11 repelling beads joined by 14 springs

Classical beads a to k move in three dimensions. Each of the springs ab, ak, bc, bk, cd, ck, de, ef, fg, gh, gi, hi, hj, ij has the energy r²/2, and each of the 55 pairs of beads adds 1/r, r being their distance. Springs can cross. Enclose the lowest energy E₀.

Bounds are rounded outwards (lower ones down, upper ones up), the best c down, and energies in other dimensions up. Gaps come from the printed bounds.

For any w > 0, 1/r ≥ m(w) − wr²/2 with m = (3/2)w^(1/3), and equality at w = 1/r³. Giving each pair a weight w leaves Σ m(w) plus a quadratic form in the positions, with the matrix Ω = L − L(w), where L is the springs' graph Laplacian and L(w) that of the weights. So Ω ⪰ 0 proves E₀ ≥ Σ m(w).

Equal weights. The degrees are 2, 3, 3, 2, 2, 2, 3, 3, 3, 2, 3, and det(λ − L) = λ(λ − 4)²(λ² − 4λ + 2)(λ² − 7λ + 11)(λ⁴ − 9λ³ + 25λ² − 22λ + 2). Its lowest nonzero root, 0.1023878, must cover the eigenvalue 11w of L(w), so w = 0.009307 (rounded down) and E₀ ≥ 17.35.

Paths. There are 14, 9, 8, 7, 6, 6, 4, 1 pairs at graph distances D = 1, 2, 3, 4, 5, 6, 7, 8. Try w = c/D³. By Cauchy–Schwarz a pair's r² is at most D times the sum of r² along a shortest path, so it loads each spring there by c/D², shared equally among such paths. The loads, divided by c, are
cd fg: 1 + 3/4 + 4/9 + 4/16 + 5/25 + 6/36 + 4/49 + 1/64 = 2.9084
de ef: 1 + 2/4 + 4/9 + 6/16 + 6/25 + 6/36 + 4/49 + 1/64 = 2.8234
bc ck gh gi: 1 + (3/2)/4 + (3/2)/9 + (3/2)/16 + (3/2)/25 + (5/2)/36 + 2/49 + (1/2)/64 = 1.8135
ab ak hj ij: 1 + (1/2)/4 + (1/2)/9 + (1/2)/16 + (1/2)/25 + (1/2)/36 + 1/49 + (1/2)/64 = 1.2739
bk hi: 1
Loads up to 1 keep Ω ⪰ 0, so c ≈ 0.3438. The unrounded c gives m ≈ 1.0509, 0.5254, 0.3503, 0.2627, 0.2102, 0.1751, 0.1501, 0.1314 and E₀ ≥ 27.12. Testing Ω directly allows c = 0.3942, for 28.39.

Free weights. E is convex in the Gram matrix of the beads, so its minimum in 10 dimensions is easy to find, and its unrounded distances give the best w, here rounded down.
pairs | D | r | w | m
ab ak hj ij | 1 | 1.083 | 0.787 | 1.3849
bc ck gh gi | 1 | 1.218 | 0.553 | 1.2312
bk hi | 1 | 0.919 | 1.28 | 1.6287
cd fg | 1 | 1.488 | 0.303 | 1.0075
de ef | 1 | 1.432 | 0.34 | 1.0469
ac gj | 2 | 2.108 | 0.106 | 0.7099
bd dk fh fi | 2 | 2.656 | 0.0533 | 0.5645
ce eg | 2 | 2.921 | 0.0401 | 0.5134
df | 2 | 2.865 | 0.0425 | 0.5235
ad fj | 3 | 3.596 | 0.0214 | 0.4164
be eh ei ek | 3 | 4.074 | 0.0147 | 0.3674
cf dg | 3 | 4.353 | 0.0121 | 0.3444
ae ej | 4 | 5.029 | 0.00786 | 0.2982
bf dh di fk | 4 | 5.500 | 0.00601 | 0.2727
cg | 4 | 5.842 | 0.00501 | 0.2567
af dj | 5 | 6.461 | 0.0037 | 0.2320
bg ch ci gk | 5 | 6.984 | 0.00293 | 0.2146
ag cj | 6 | 7.950 | 0.00199 | 0.1887
bh bi hk ik | 6 | 8.123 | 0.00186 | 0.1845
ah ai bj jk | 7 | 9.089 | 0.00133 | 0.1650
aj | 8 | 10.057 | 0.000982 | 0.1491
Ω has the diagonal 0.281, 0.298, 1.42, 1.159, 1.165, 1.159, 1.42, 0.298, 0.298, 0.281, 0.298, and exact elimination finds only the positive pivots 0.281, 0.137, 0.397, 0.443, 0.458, 0.438, 0.546, 0.08, 0.03, 0.0004. So E₀ ≥ 31.240. Weights of 14 digits (0.02 s) give 31.265047, and with the best of 150 descents in 3D,
31.265047 ≤ E₀ ≤ 31.265048.

Relative to the upper bound, the gap is 45% with equal weights, 13% with paths, 9.2% with the best c and under 0.0001% with free weights. The relaxed optimum spans 3 dimensions (numerically), with Σx² = 137, 0.422, 0.422 along its principal axes. The best energies found in 1D (39.9115) and in 2D (31.2651) obey the same bound.